Casimir bounds for a Heisenberg magnet in a field on an infinite decorated chain of three sites per cell

Site i has spin sᵢ and spin vector Sᵢ (ħ = 1). H is the sum of h over all shifts of the site numbers by multiples of 3. Enclose the ground-state energy per cell, e₀, for
  h = S₁·S₃ + S₁·S₄ + S₁·S₅ + S₂·S₃ + S₂·S₅ + S₃·S₅ − 6(S₁ᶻ + S₂ᶻ + S₃ᶻ), with all spins 1

Bounds are rounded outwards (lower ones down, upper ones up). Percentages come from the rounded numbers as printed.

Giving each term its own lowest eigenvalue, e₀ ≥ −30. Larger blocks can do better, and the addition of angular momenta solves some of them. Translates of a term count as the same term.

If the spins of two groups of sites add up to p ≥ q, the scalar product of their spin vectors is at least −q(p + 1). Two groups of sites whose spins add up to p and q have, at total spin S, a scalar product of at least [S(S+1) − p(p+1) − q(q+1)]/2. When a block's field μ equals one of its allowed values of S, S(S+1)/2 − μS is least there. Allowing single bonds to take shares of the field, write h as the sum of the left sides in
  (1/2)[S₄·S₁ − (S₁ + S₄)ᶻ] ≥ (1/2)[(2 − 2·2)/2 − 1] = −1
  (1/2)[S₄·S₁ − 2(S₁ + S₄)ᶻ] ≥ (1/2)[(6 − 2·2)/2 − 4] = −3/2
  S₁·S₃ − 2(S₁ + S₃)ᶻ ≥ (6 − 2·2)/2 − 4 = −3
  S₁·S₅ − (S₁ + S₅)ᶻ ≥ (2 − 2·2)/2 − 1 = −2
  (1/2)S₅·S₂ ≥ −(1/2)·1·2 = −1
  (1/2)[S₅·S₂ − (S₂ + S₅)ᶻ] ≥ −1
  S₅·S₃ − 2(S₃ + S₅)ᶻ ≥ −3
  S₂·S₃ − 2(S₂ + S₃)ᶻ ≥ −3
The shared terms add up: 1/2 + 1/2 = 1 for S₁·S₄, S₂·S₅; −(1/2)·2 − (1/2)·4 − 1·2 − 1 = −6 for S₁ᶻ; −1·2 − 1·2 − 1·2 = −6 for S₃ᶻ; −1 − (1/2)·2 − 1·2 − 1·2 = −6 for S₂ᶻ. So e₀ ≥ −31/2 = −15.5.

Allowing stars (a site with some of its neighbours), write h as the sum of the left sides in
  S₄·(S₁ + S₆) − 2(S₁ + S₄ + S₆)ᶻ ≥ (6 − 2 − 6)/2 − 4 = −5
  S₅·(S₁ + S₃) − 2(S₁ + S₃ + S₅)ᶻ ≥ −5
  S₅·(S₂ + S₆) − 2(S₂ + S₅ + S₆)ᶻ ≥ −5
Here −1·4 − 1·2 = −6 for S₁ᶻ; −1·2 − 1·2 − 1·2 = −6 for S₃ᶻ; −1·2 − 1·4 = −6 for S₂ᶻ. So e₀ ≥ −15.

Over all pairs of a group with total spin S, Σ Sᵢ·Sⱼ = [S(S+1) − Σ sᵢ(sᵢ+1)]/2. Allowing fully connected groups, write h as the sum of the left sides in
  (3/2)(−S₃ᶻ) ≥ −3/2
  (2/3)[S₄·(S₁ + S₆) − 2(S₁ + S₄ + S₆)ᶻ] ≥ (2/3)[(6 − 2 − 6)/2 − 4] = −10/3
  (1/6)[S₄·(S₁ + S₇) − 2(S₁ + S₄ + S₇)ᶻ] ≥ (1/6)[(6 − 2 − 6)/2 − 4] = −5/6
  (1/3)[S₅·(S₁ + S₂) − 2(S₁ + S₂ + S₅)ᶻ] ≥ (1/3)[(6 − 2 − 6)/2 − 4] = −5/3
  (1/3)[S₅·(S₁ + S₆) − 2(S₁ + S₅ + S₆)ᶻ] ≥ −5/3
  (1/3)[S₁·S₃ + S₁·S₅ + S₃·S₅ − 3(S₁ + S₃ + S₅)ᶻ] ≥ (1/3)[(12 − 3·2)/2 − 9] = −2
  (1/2)[S₂·S₃ + S₂·S₅ + S₃·S₅ − 2(S₂ + S₃ + S₅)ᶻ] ≥ (1/2)[(6 − 3·2)/2 − 4] = −2
  (1/6)[S₂·S₃ + S₂·S₅ + S₃·S₅ − 3(S₂ + S₃ + S₅)ᶻ] ≥ (1/6)[(12 − 3·2)/2 − 9] = −1
Here −3/2 − (2/3)·2 − (1/3)·2 − (1/3)·3 − (1/2)·2 − (1/6)·3 = −6 for S₃ᶻ; 2/3 + (1/6)·2 = 1 for S₁·S₄; 2/3 + 1/3 = 1 for S₁·S₃; −(2/3)·4 − (1/6)·6 − (1/3)·2 − (1/3)·2 − (1/3)·3 = −6 for S₁ᶻ; 1/3 + 1/3 + 1/3 = 1 for S₁·S₅; 1/3 + 1/2 + 1/6 = 1 for S₂·S₅, S₂·S₃, S₃·S₅; −(1/3)·4 − (1/3)·2 − (1/3)·3 − (1/2)·4 − (1/6)·6 = −6 for S₂ᶻ. So e₀ ≥ −14.

Allowing bipartite blocks (two groups with every bond between them), write h as the sum of the left sides in
  (11/8)(−S₃ᶻ) ≥ −11/8
  (1/8)[S₄·(S₁ + S₆) − 2(S₁ + S₄ + S₆)ᶻ] ≥ (1/8)[(6 − 2 − 6)/2 − 4] = −5/8
  (3/8)[S₄·(S₁ + S₆) − 3(S₁ + S₄ + S₆)ᶻ] ≥ (3/8)[(12 − 2 − 6)/2 − 9] = −21/8
  (1/4)[S₁·S₃ + S₁·S₅ + S₃·S₅ − 3(S₁ + S₃ + S₅)ᶻ] ≥ (1/4)[(12 − 3·2)/2 − 9] = −3/2
  (1/2)[S₂·S₃ + S₂·S₅ + S₃·S₅ − 2(S₂ + S₃ + S₅)ᶻ] ≥ −2
  (1/4)[S₂·S₃ + S₂·S₅ + S₃·S₅ − 3(S₂ + S₃ + S₅)ᶻ] ≥ −3/2
  (1/4)[(S₄ + S₅)·(S₁ + S₆) − 3(S₁ + S₄ + S₅ + S₆)ᶻ] ≥ (1/4)[(12 − 2·6)/2 − 9] = −9/4
  (1/4)[(S₄ + S₅)·(S₁ + S₈) − 2(S₁ + S₄ + S₅ + S₈)ᶻ] ≥ (1/4)[(6 − 2·6)/2 − 4] = −7/4
Here −11/8 − (1/8)·2 − (3/8)·3 − (1/4)·3 − (1/2)·2 − (1/4)·3 − (1/4)·3 = −6 for S₃ᶻ; 1/8 + 3/8 + 1/4 + 1/4 = 1 for S₁·S₄, S₁·S₃; −(1/8)·4 − (3/8)·6 − (1/4)·3 − (1/4)·6 − (1/4)·4 = −6 for S₁ᶻ; 1/4 + 1/4 + (1/4)·2 = 1 for S₁·S₅; 1/4 + 1/2 + 1/4 = 1 for S₃·S₅; −(1/4)·3 − (1/2)·4 − (1/4)·6 − (1/4)·3 − (1/4)·4 = −6 for S₂ᶻ; 1/2 + 1/4 + 1/4 = 1 for S₂·S₃, S₂·S₅. So e₀ ≥ −109/8 = −13.625.

For an upper bound, take the state, repeated every six sites, with
  S₈ and S₄ + S₅ (spin 2) coupled to spin 2 up, with scalar product −1 and ⟨S₄ᶻ⟩ = ⟨S₅ᶻ⟩ = 5/6, ⟨S₈ᶻ⟩ = 1/3
  S₁ᶻ = S₃ᶻ = S₆ᶻ = 1
In a group of sites at its largest spin p, Sᵢ acts as sᵢ/p times the group's spin, and an inner bond gives sᵢsⱼ. The moments follow from a rule: if spins p and q are coupled to total spin S with Sᶻ = S, the first has the mean z component [S(S+1) + p(p+1) − q(q+1)]/(2S + 2). A bond between separate factors of the state gives ⟨Sᵢᶻ⟩⟨Sⱼᶻ⟩. Two cells give e₀ ≤ [1 + 5/6 + 5/6 + 1/3 + (1/3)·(5/6) + 5/6 + 5/6 + 5/6 − 1/2 + 5/6 − 1/2 + 1/3 − 6·5]/2 = −433/36 ≤ −12.0277.

Hence −13.625 ≤ e₀ ≤ −12.0277, a gap of 13% of the trial energy's depth below the spectrum's mean (at 0).